One proton and four neutrons in the 0f7/2 shell with a hexadecapole force: bounds on the lowest T = 3/2 level

One proton and four neutrons occupy one j = 7/2 orbit, a finite basis of 16 states. In MeV,
H = −n₀ − 0.37 n₁ + 0.33 n₂ + 0.44 n₃ − 0.11 n₄ − 0.45 n₅ + 0.33 n₆ − 0.07 n₇,
where n_J counts the pairs of angular momentum J = 0, …, 7 (isospin 1 for even J, 0 for odd). The pair energies are those of a pure hexadecapole–hexadecapole attraction, rounded. Bound E, the lowest of the 45 levels with isospin T = 3/2 and any total spin I.

Bounds are rounded outwards (lower ones down, upper ones up), and the certificate's collected terms down. Gaps and percentages come from the printed numbers.

⟨H⟩ depends only on the mean n_J ≥ 0, so minimizing it under any conditions that every state obeys bounds E from below. There are 5·4/2 = 10 pairs, so E ≥ 10·(−1) = −10. Written as a sum over pairs, T² fixes Y = n₀ + n₂ + n₄ + n₆ at T(T + 1)/2 + 3·5·3/8 = 15/2. These sum rules give −8.63, at n₀ = 15/2 and n₅ = 5/2.

The square of the rank-k multipole operator (k = 1, …, 7) can't be negative. Recoupled into pairs, it is G_k = 5 + 2 Σ R_k(J) n_J ≥ 0, with R_k(J) = −8(−1)^J{7/2 7/2 J; 7/2 7/2 k} (a 6j symbol). The isovector one (k ≥ 1) is G′_k = 15 + 2 (Σ_(J even) − 3 Σ_(J odd)) R_k(J) n_J ≥ 0. The SO(5) quasi-spin Casimir gives n₀ = [(5 − v)(17 − v)/4 + t(t + 1) − 15/4]/8 at seniority v and reduced isospin t. State counting allows (v, t) = (1, 1/2), (3, 3/2), (3, 1/2) and (5, 3/2), with n₀ = 13/8, 7/8, 1/2 and 0, so n₀ ≤ 13/8.

Of these 15 inequalities the minimum violates seven. Each step imposes the violated one that raises the bound most. Only the closest runners-up are named, and bounds come from the unrounded minima.
1. Imposing n₀ ≤ 13/8 gives E ≥ −3.40, at n₀ = 13/8, n₄ = 47/8 and n₅ = 5/2. In its place, G₁ (which was −10) would give −4.63, G₅ (which was −8.2) would give −5.06 and G₇ (which was −9.9) would give −5.50.
2. G₁ = 5 − (126 n₀ + 118 n₁ + 102 n₂ + 78 n₃ + 46 n₄ + 6 n₅ − 42 n₆ − 98 n₇)/63 is −25/9 there. Imposing G₁ ≥ 0 gives E ≥ −2.76, at n₀ = 13/8, n₄ = 47/8, n₅ ≈ 0.8173 and n₇ ≈ 1.683. In its place, G₅ (which was −1.7) would give −3.02.
3. G₅ = 5 − (6006 n₀ + 286 n₁ − 3146 n₂ + 78 n₃ + 2678 n₄ − 2178 n₅ + 742 n₆ − 98 n₇)/3003 is −2.84 there. Imposing G₅ ≥ 0 gives E ≥ −2.41, at n₀ = 13/8, n₂ ≈ 0.168, n₄ ≈ 3.61, n₅ = 5/2 and n₆ ≈ 2.10. In its place, G′₁ (which was −0.16) would give −2.76.
Now all 15 hold. For a certificate, subtract the conditions with rounded multipliers, collect terms, and give all 10 pairs the lowest coefficient:
H ≥ H − 0.33 (13/8 − n₀) − 0.174 G₁ − 0.306 G₅ − 0.946 (Y − 15/2)
≥ 4.1587 − 0.6560 n₀ − 0.0150 n₁ − 0.6549 n₂ + 0.6633 n₃ − 0.6561 n₄ − 0.6554 n₅ − 0.6564 n₆ − 0.3507 n₇
≥ 4.1587 − 10·0.6564 ≥ −2.41.
Leaving out one group at a time, the linear program falls to −3.40 without the odd-rank G_k and to −2.58 without seniority, and can spare the G′_k or the even-rank G_k.

Trial states in this sector bound E from above. The one of seniority 1, with n_J ≈ 1.63, 0.21, 1.09, 0.49, 1.96, 0.76, 2.83, 1.04, gives E ≤ −0.82. The best T = 3/2 vector in 51 determinants (10 ms), with n_J ≈ 1.43, 0.31, 1.04, 0.13, 2.41, 1.14, 2.61, 0.92, gives E ≤ −1.12. The best vector's excess of 1.29 MeV over −2.41 comes from the certificate's terms (multiplier times value in the unrounded state), led by 0.306·1.26 for G₅ (30%), 0.3057·0.919 for n₇ (22%), 0.6414·0.314 for n₁ (16%), 0.174·1.00 for G₁ (13%) and 1.3197·0.127 for n₃ (13%).

For O of the form a†a†a† (T1) or a†a†a (T2), the three-body terms of O†O + OO† ≥ 0 cancel, which leaves 37 matrix conditions on the n_J, of size ≤ 8. Step 3 violates eight, above all T2 at rank 11/2 and isospin 1/2. That one implies −49 n₀ + 69 n₁ + 131 n₂ + 41 n₃ − 41 n₄ + 29 n₅ + 12 n₆ + 55 n₇ ≥ 0, where step 3 has −108, and this cut alone gives −2.04. With all 37, a minimum (uncertified) has n_J ≈ 1.63, 0.10, 0.81, 0.00, 2.96, 1.91, 2.10, 0.49.
conditions | E ≥ | gap | time
sum rules | −8.63 | 395% | <1 ms
linear program | −2.41 | 68% | 2 ms
+ T1 | −2.41 | 68% | 20 ms
+ T2 | −1.93 | 43% | 50 ms
Gaps to the upper bound are shares of the 1.90 MeV of binding below 0.78, the mean energy of all T = 3/2 states. So −1.93 ≤ E ≤ −1.12 MeV, with the lower bound from the T2 row, whose own certificate isn't printed.

Adding ⟨H⟩ ≤ −1.12 and extremizing each n_J encloses its mean in the true lowest state.
J | linear program | + T1, T2
0 | 0.00 to 1.63 | 0.30 to 1.63
1 | 0.00 to 1.66 | 0.00 to 1.10
2 | 0.00 to 2.07 | 0.36 to 1.79
3 | 0.00 to 0.98 | 0.00 to 0.72
4 | 1.22 to 7.20 | 1.73 to 5.36
5 | 0.00 to 2.50 | 0.07 to 2.50
6 | 0.00 to 4.27 | 0.76 to 3.30
7 | 0.00 to 2.29 | 0.00 to 1.75